Local energies for atoms coupled to cavities on a graph of five sites and seven bonds

The bonds ⟨ij⟩ are 1–2, 1–3, 1–4, 2–3, 2–4, 3–4, 4–5. N bosonic excitations hop by −Σ t(bᵢ†bⱼ + bⱼ†bᵢ). On site 5 a two-level atom holds at most one, at energy δ, and elsewhere a cavity holds any number, at energy 0. Enclose the lowest eigenvalue E₀ for
  (a) N = 3; t = 1; δ = 4
  (b) N = 3; t = 1; δ = 1

Bounds are rounded outwards (lower ones down, upper ones up). Percentages come from the rounded numbers as printed.

(a) Use the symmetric wavefunction ψ of the N positions, labelled by the sites' occupations. A hop from a site with n bosons then carries a factor n. No off-diagonal element is positive, so by Perron–Frobenius some ground state is nonnegative and has every symmetry. Up to the site permutations (1 2 3) and (1 2), the amplitudes (with their weights) are ψ₁ on 30000 (3), ψ₂ on 21000 (18), ψ₃ on 20010 (9), ψ₄ on 20001 (9), ψ₅ on 11100 (6), ψ₆ on 11010 (18), ψ₇ on 11001 (18), ψ₈ on 10020 (9), ψ₉ on 10011 (18), ψ₁₀ on 00030 (1), ψ₁₁ on 00021 (3). The weight w counts the configurations that share an amplitude, times N!/Π nᵢ!. H is symmetric for the squared norm Σ wψ², and ⟨H⟩ = Σ wψ(Hψ)/Σ wψ². On the amplitudes, H acts as
  (Hψ)₁ = −6ψ₂ − 3ψ₃
  (Hψ)₂ = −ψ₁ − 3ψ₂ − ψ₃ − 2ψ₅ − 2ψ₆
  (Hψ)₃ = −ψ₁ − 2ψ₂ − ψ₄ − 4ψ₆ − 2ψ₈
  (Hψ)₄ = −ψ₃ + 4ψ₄ − 4ψ₇ − 2ψ₉
  (Hψ)₅ = −6ψ₂ − 3ψ₆
  (Hψ)₆ = −2ψ₂ − 2ψ₃ − ψ₅ − 2ψ₆ − ψ₇ − 2ψ₈
  (Hψ)₇ = −2ψ₄ − ψ₆ + 2ψ₇ − 2ψ₉
  (Hψ)₈ = −2ψ₃ − 4ψ₆ − 2ψ₈ − 2ψ₉ − ψ₁₀
  (Hψ)₉ = −ψ₄ − 2ψ₇ − ψ₈ + 2ψ₉ − ψ₁₁
  (Hψ)₁₀ = −9ψ₈ − 3ψ₁₁
  (Hψ)₁₁ = −6ψ₉ − ψ₁₀ + 4ψ₁₁
The row sums are −9, −9, −10, −3, −9, −10, −3, −11, −3, −12, −3, so E₀ ≥ −12 (Gershgorin).

For any positive ψ, the lowest level is a weighted average of the entry-by-entry ratios Hψ/ψ, as the overlap of ψ with that nonnegative ground state shows. So the least ratio is a lower bound (Barta), while ⟨H⟩ is an upper bound. ψ = (6, 6, 6, 1, 6, 6, 1, 6, 1, 6, 1) gives Hψ = (−54, −54, −55, −8, −54, −55, −8, −56, −8, −57, −8), with ratios of about −9, −9, −9.17, −8, −9, −9.17, −8, −9.33, −8, −9.5, −8. The least gives E₀ ≥ −19/2 = −9.5, and ⟨H⟩ = (−972 − 5832 − 2970 − 72 − 1944 − 5940 − 144 − 3024 − 144 − 342 − 24)/(108 + 648 + 324 + 9 + 216 + 648 + 18 + 324 + 18 + 36 + 3) = −446/49 ≤ −9.1020.

ψ = (17, 17, 18, 3, 17, 18, 3, 19, 3, 20, 3) gives Hψ = (−156, −156, −164, −24, −156, −164, −24, −172, −25, −180, −26), with ratios of about −9.18, −9.18, −9.11, −8, −9.18, −9.11, −8, −9.05, −8.33, −9, −8.67. The least gives E₀ ≥ −156/17 ≥ −9.1765, and ⟨H⟩ = (−7956 − 47736 − 26568 − 648 − 15912 − 53136 − 1296 − 29412 − 1350 − 3600 − 234)/(867 + 5202 + 2916 + 81 + 1734 + 5832 + 162 + 3249 + 162 + 400 + 27) ≤ −9.1046.

Hence −9.1765 ≤ E₀ ≤ −9.1046, a gap of 0.79% of the trial energy's depth below the best unsymmetrized configuration (at 0). Numerically (uncertified) E₀ ≈ −9.1083, so the lower bound has 95% of the slack.

(b) Now
  (Hψ)₁ = −6ψ₂ − 3ψ₃
  (Hψ)₂ = −ψ₁ − 3ψ₂ − ψ₃ − 2ψ₅ − 2ψ₆
  (Hψ)₃ = −ψ₁ − 2ψ₂ − ψ₄ − 4ψ₆ − 2ψ₈
  (Hψ)₄ = −ψ₃ + ψ₄ − 4ψ₇ − 2ψ₉
  (Hψ)₅ = −6ψ₂ − 3ψ₆
  (Hψ)₆ = −2ψ₂ − 2ψ₃ − ψ₅ − 2ψ₆ − ψ₇ − 2ψ₈
  (Hψ)₇ = −2ψ₄ − ψ₆ − ψ₇ − 2ψ₉
  (Hψ)₈ = −2ψ₃ − 4ψ₆ − 2ψ₈ − 2ψ₉ − ψ₁₀
  (Hψ)₉ = −ψ₄ − 2ψ₇ − ψ₈ − ψ₉ − ψ₁₁
  (Hψ)₁₀ = −9ψ₈ − 3ψ₁₁
  (Hψ)₁₁ = −6ψ₉ − ψ₁₀ + ψ₁₁
The row sums are −9, −9, −10, −6, −9, −10, −6, −11, −6, −12, −6, so E₀ ≥ −12.

ψ = (4, 4, 4, 1, 4, 4, 1, 4, 1, 4, 1) gives Hψ = (−36, −36, −37, −9, −36, −37, −9, −38, −9, −39, −9), with ratios −9, −9, −9.25, −9, −9, −9.25, −9, −9.5, −9, −9.75, −9. The least gives E₀ ≥ −39/4 = −9.75, and ⟨H⟩ = (−432 − 2592 − 1332 − 81 − 864 − 2664 − 162 − 1368 − 162 − 156 − 27)/(48 + 288 + 144 + 9 + 96 + 288 + 18 + 144 + 18 + 16 + 3) = −615/67 ≤ −9.1791.

ψ = (13, 13, 14, 4, 13, 14, 4, 15, 4, 16, 4) gives Hψ = (−120, −120, −129, −34, −120, −129, −34, −138, −35, −147, −36), with ratios of about −9.23, −9.23, −9.21, −8.5, −9.23, −9.21, −8.5, −9.2, −8.75, −9.19, −9. The least gives E₀ ≥ −120/13 ≥ −9.2308, and ⟨H⟩ = (−4680 − 28080 − 16254 − 1224 − 9360 − 32508 − 2448 − 18630 − 2520 − 2352 − 432)/(507 + 3042 + 1764 + 144 + 1014 + 3528 + 288 + 2025 + 288 + 256 + 48) ≤ −9.1822.

Hence −9.2308 ≤ E₀ ≤ −9.1822, a gap of 0.53% of the trial energy's depth below the best unsymmetrized configuration (at 0). Numerically E₀ ≈ −9.1872, so the lower bound has 90% of the slack.